Critical couplings of the well r³e^(−r), from Birman–Schwinger traces

In the continuum in three dimensions, H = −∇² − g v(r) (ħ = 1, mass ½), with v(r) = r³e^(−r). Bound states with ℓ = 0 appear at couplings g₁ < g₂ < …. Bound the first two from the sums Tₙ = Σⱼ gⱼ⁻ⁿ, then repeat for v multiplied by e^(−r) and for v multiplied by r.

Bounds are rounded outwards (lower ones down, upper ones up). Percentages come from the printed numbers.

At zero energy the reduced radial function obeys f″ = −g v f. Starting from f(∞) = 1, it is regular when the Jost function D(g) = f(0) vanishes. In f = Σ(−g)ⁿfₙ, with f₀ = 1, each fₙ₊₁ is v fₙ integrated twice from infinity. With D = Σ(−g)ⁿdₙ:

v f₀ = r³e^(−r)
f₁ = (24 + 18r + 6r² + r³)e^(−r)
d₁ = 24
v f₁ = (24r³ + 18r⁴ + 6r⁵ + r⁶)e^(−2r)
f₂ = (1683/16 + 171r + 1053r²/8 + 123r³/2 + 141r⁴/8 + 3r⁵ + r⁶/4)e^(−2r)
d₂ = 1683/16 = 105.1875
v f₂ = (1683r³/16 + 171r⁴ + 1053r⁵/8 + 123r⁶/2 + 141r⁷/8 + 3r⁸ + r⁹/4)e^(−3r)
f₃ = (825701/4374 + 2790667r/5832 + 14065r²/24 + 1766393r³/3888 + 78391r⁴/324 + 6563r⁵/72 + 2621r⁶/108 + 317r⁷/72 + r⁸/2 + r⁹/36)e^(−3r)
d₃ = 825701/4374 ≈ 188.7748
d₄ ≈ 183.5798, d₅ ≈ 111.8561

Decimals are shown rounded, and later steps use unrounded values. D is the determinant Π(1 − g/gⱼ) of a positive kernel, so T₁ = d₁, T₂ = d₁T₁ − 2d₂, and so on by Newton's identities:

T₂ = 576 − 1683/8 = 2925/8 = 365.625
T₃ = 8775 − 5049/2 + 825701/1458 = 4969465/729 ≈ 6816.824
T₄ = 39755720/243 − 4922775/128 + 3302804/729 − 140330591021/191102976 ≈ 128940.9
T₅ ≈ 2442711

Positivity means Tₙ^(−1/n) < g₁ < Tₙ₋₁/Tₙ. By Bonferroni's inequalities, the first zero of D cut off at order n is a lower bound for odd n and an upper one for even n. A validated node count gives 0.0527749839 < g₁ < 0.0527749840, and brackets give each printed bound's relative error, from the middle of that interval.

n | Tₙ^(−1/n) | Tₙ₋₁/Tₙ | zero at order n
1 | 0.0416 (21%) | none | 0.0416 (21%)
2 | 0.05229 (0.92%) | 0.0657 (24%) | 0.0549 (4.0%)
3 | 0.052739 (0.068%) | 0.05364 (1.6%) | 0.052679 (0.18%)
4 | 0.0527718 (0.0060%) | 0.052868 (0.18%) | 0.0527782 (0.0061%)
5 | 0.05277467 (0.00059%) | 0.052786 (0.021%) | 0.052774914 (0.00013%)

Four traces also define a 2×2 Ritz problem, (T₁ − gT₂)(T₃ − gT₄) = (T₂ − gT₃)², or g² − 0.8922305g + 0.04433469 = 0. Its roots G₁ ≈ 0.0528162 and G₂ ≈ 0.83941 give g₁ ≤ 0.052817, 2.2 times closer than T₃/T₄, and g₂ ≤ 0.840. Taking G₂⁻⁴ ≈ 2.01 out of T₄ raises that trace's bound from 0.05277185 to g₁ ≥ 0.05277205, which removes 6.4% of its error. Taking G₁⁻² ≈ 358.48 out of T₂ gives g₂ ≥ 0.374, which is 12% below the node count's g₂ ≈ 0.42733.

For v multiplied by e^(−r):
v f₀ = r³e^(−2r)
f₁ = (3/4 + 9r/8 + 3r²/4 + r³/4)e^(−2r)
d₁ = 3/4 = 0.75
v f₁ = (3r³/4 + 9r⁴/8 + 3r⁵/4 + r⁶/4)e^(−4r)
f₂ = (1683/16384 + 171r/512 + 1053r²/2048 + 123r³/256 + 141r⁴/512 + 3r⁵/32 + r⁶/64)e^(−4r)
d₂ = 1683/16384 ≈ 0.1027222
d₃ = 825701/143327232, d₄ ≈ 0.0001750753
T₂ = 9/16 − 1683/8192 = 2925/8192 ≈ 0.3570557
T₃ = 8775/32768 − 5049/65536 + 825701/47775744 = 4969465/23887872 ≈ 0.2080330
T₄ ≈ 0.1560247 − 0.03667753 + 0.004320712 − 0.0007003014 ≈ 0.1229676
Then g² − 28.55138g + 45.39872 = 0, so 1.688705 ≤ g₁ ≤ 1.6902 and, from T₂, 11.9 ≤ g₂ ≤ 26.9.

For v multiplied by r:
v f₀ = r⁴e^(−r)
f₁ = (120 + 96r + 36r² + 8r³ + r⁴)e^(−r)
d₁ = 120
v f₁ = (120r⁴ + 96r⁵ + 36r⁶ + 8r⁷ + r⁸)e^(−2r)
f₂ = (19665/8 + 8415r/2 + 13995r²/4 + 1860r³ + 2775r⁴/4 + 183r⁵ + 67r⁶/2 + 4r⁷ + r⁸/4)e^(−2r)
d₂ = 19665/8 = 2458.125
d₃ = 400414025/19683, d₄ ≈ 90717.79
T₂ = 14400 − 19665/4 = 37935/4 = 9483.75
T₃ = 1138050 − 294975 + 400414025/6561 = 5931829100/6561 ≈ 904104.4
T₄ ≈ 1.08492530×10⁸ − 2.3312243×10⁷ + 2441177 − 362871 ≈ 8.725859×10⁷
Then g² − 0.1871673g + 0.001830594 = 0, so 0.01034663 ≤ g₁ ≤ 0.0103533 and, from T₂, 0.0804 ≤ g₂ ≤ 0.1769.

In these two cases node counts give g₁ ≈ 1.688799 and 0.01034704, and g₂ ≈ 13.674 and 0.091338, so g₂/g₁ goes from 8.10 to 8.10 and 8.83. Bargmann's 1/T₁ now falls short of g₁ by 21% and 19%, and T₂^(−1/2) by 0.90% and 0.76%.